Three strictly correlated electrons in a dot of 15 squares

In the continuous plane, the density ρ is constant on unit squares, listed with their lowest corners: A (2,0) 0.25, B (0,1) 0.15, C (1,1) 0.1, D (2,1) 0.1, E (3,1) 0.1, F (4,1) 0.15, G (0,2) 0.1, H (1,2) 0.2, J (2,2) 0.25, K (3,2) 0.35, L (4,2) 0.35, M (1,3) 0.35, P (3,3) 0.3, Q (2,4) 0.15, R (3,4) 0.1. Pairs at distance d repel with w = 1/d. V is the least mean repulsion of any plan, a joint distribution of the 3 positions with density ρ.

Bounds on V are rounded outwards (lower ones down, upper ones up). Gaps come from the printed numbers.

With ∫rρ = (8.2, 7.55) and ∫r²ρ = 49.500, the mean d² of a pair is at most (49.500 − 124.243/3) ≈ 8.086, which would need a fixed centre of mass. As w is falling and convex in d², V ≥ 1.055.

A plan on cell centres becomes a continuous one, with the same distances, when all particles slide together across their cells. This one gives V ≤ 1.218:
probability | cells | d² | repulsion, rounded
0.2 | AKM | 5, 10, 5 | 0.447 + 0.316 + 0.447 = 1.210
0.05 | AMP | 10, 10, 4 | 0.316 + 0.316 + 0.500 = 1.132
0.15 | BJL | 5, 17, 4 | 0.447 + 0.243 + 0.500 = 1.190
0.05 | CKQ | 5, 10, 5 | 0.447 + 0.316 + 0.447 = 1.210
0.05 | CKR | 5, 13, 4 | 0.447 + 0.277 + 0.500 = 1.224
0.1 | DLM | 5, 5, 10 | 0.447 + 0.447 + 0.316 = 1.210
0.1 | EGP | 10, 4, 10 | 0.316 + 0.500 + 0.316 = 1.132
0.15 | FHP | 10, 5, 5 | 0.316 + 0.447 + 0.447 = 1.210
0.05 | HKR | 4, 8, 4 | 0.500 + 0.354 + 0.500 = 1.354
0.1 | JLQ | 4, 4, 8 | 0.500 + 0.500 + 0.354 = 1.354

For a lower bound, take any plan and round each coordinate up or down at random, independently and without bias, to a mesh of spacing h. That adds a variance of h²/6 on average, so if w″ ≤ κ the repulsion rises by at most κh²/6 for each pair and axis, or κh² in all. Lowering 1/d to (3c² − d²)/(2c³) for d < c makes κ = 2/c³. Whatever the plan, each cell's weight goes equally to its corners, giving node occupations m. So for any potential u on the nodes, the rounded plan costs at least the mesh bound, Σmu + min(repulsion − Σu), minimized over all their configurations. For h = 1 and c = 2.6, with an optimal u rounded:
y = 0, x = 2, 3: m = 0.0625, 0.0625; u = 0.079, 0.101
y = 1, x = 0, 1, 2, 3, 4, 5: m = 0.0375, 0.0625, 0.1125, 0.1125, 0.0625, 0.0375; u = 0, 0.13, 0.249, 0.292, 0.231, 0.103
y = 2, x = 0, 1, 2, 3, 4, 5: m = 0.0625, 0.1375, 0.1625, 0.2, 0.2375, 0.125; u = 0.047, 0.223, 0.392, 0.453, 0.366, 0.188
y = 3, x = 0, 1, 2, 3, 4, 5: m = 0.025, 0.1625, 0.2, 0.225, 0.25, 0.0875; u = 0.041, 0.235, 0.403, 0.458, 0.377, 0.188
y = 4, x = 1, 2, 3, 4: m = 0.0875, 0.125, 0.1375, 0.1; u = 0.145, 0.275, 0.317, 0.245
y = 5, x = 2, 3, 4: m = 0.0375, 0.0625, 0.025; u = 0.088, 0.122, 0.082
Rounded down, Σmu is 0.8585 and the minimum is 0.2139, with particles at (3, 0), (1, 3) and (4, 3).

Finer meshes, with upper bounds from sliding plans across cells of side h (the best of which stands for V in gap/V), give
h | nodes | c | mesh bound | κh², rounded up | V ≥ | V ≤ | gap/V | time
1 | 27 | 2.6 | 1.072 | 0.114 | 0.958 | 1.218 | 22% | 0.03 s
1/2 | 84 | 2.3 | 1.124 | 0.042 | 1.082 | 1.173 | 7.8% | 0.1 s
1/3 | 171 | 2.3 | 1.130 | 0.019 | 1.111 | 1.166 | 4.7% | 0.6 s
1/4 | 288 | 2.2 | 1.139 | 0.012 | 1.127 | 1.164 | 3.2% | 3 s

Averages over the finest plan (uncertified):
one electron in | the others' centre | nearest neighbour
A, around (2.5, 0.5) | (2.7, 3.1) | 2.6
B, around (0.5, 1.5) | (3.5, 2.9) | 2.7
C, around (1.5, 1.5) | (3.3, 3.1) | 2.4
D, around (2.5, 1.5) | (2.9, 3.3) | 2.3
E, around (3.5, 1.5) | (2.4, 3.2) | 2.2
F, around (4.5, 1.5) | (2.3, 2.8) | 2.3
G, around (0.5, 2.5) | (3.7, 2.5) | 2.5
H, around (1.5, 2.5) | (3.6, 2.6) | 2.3
J, around (2.5, 2.5) | (2.9, 2.6) | 2.1
K, around (3.5, 2.5) | (2.1, 2.5) | 2.2
L, around (4.5, 2.5) | (1.9, 2.6) | 2.2
M, around (1.5, 3.5) | (3.3, 1.9) | 2.3
P, around (3.5, 3.5) | (2.5, 2.0) | 2.2
Q, around (2.5, 4.5) | (2.9, 2.0) | 2.4
R, around (3.5, 4.5) | (2.3, 2.1) | 2.3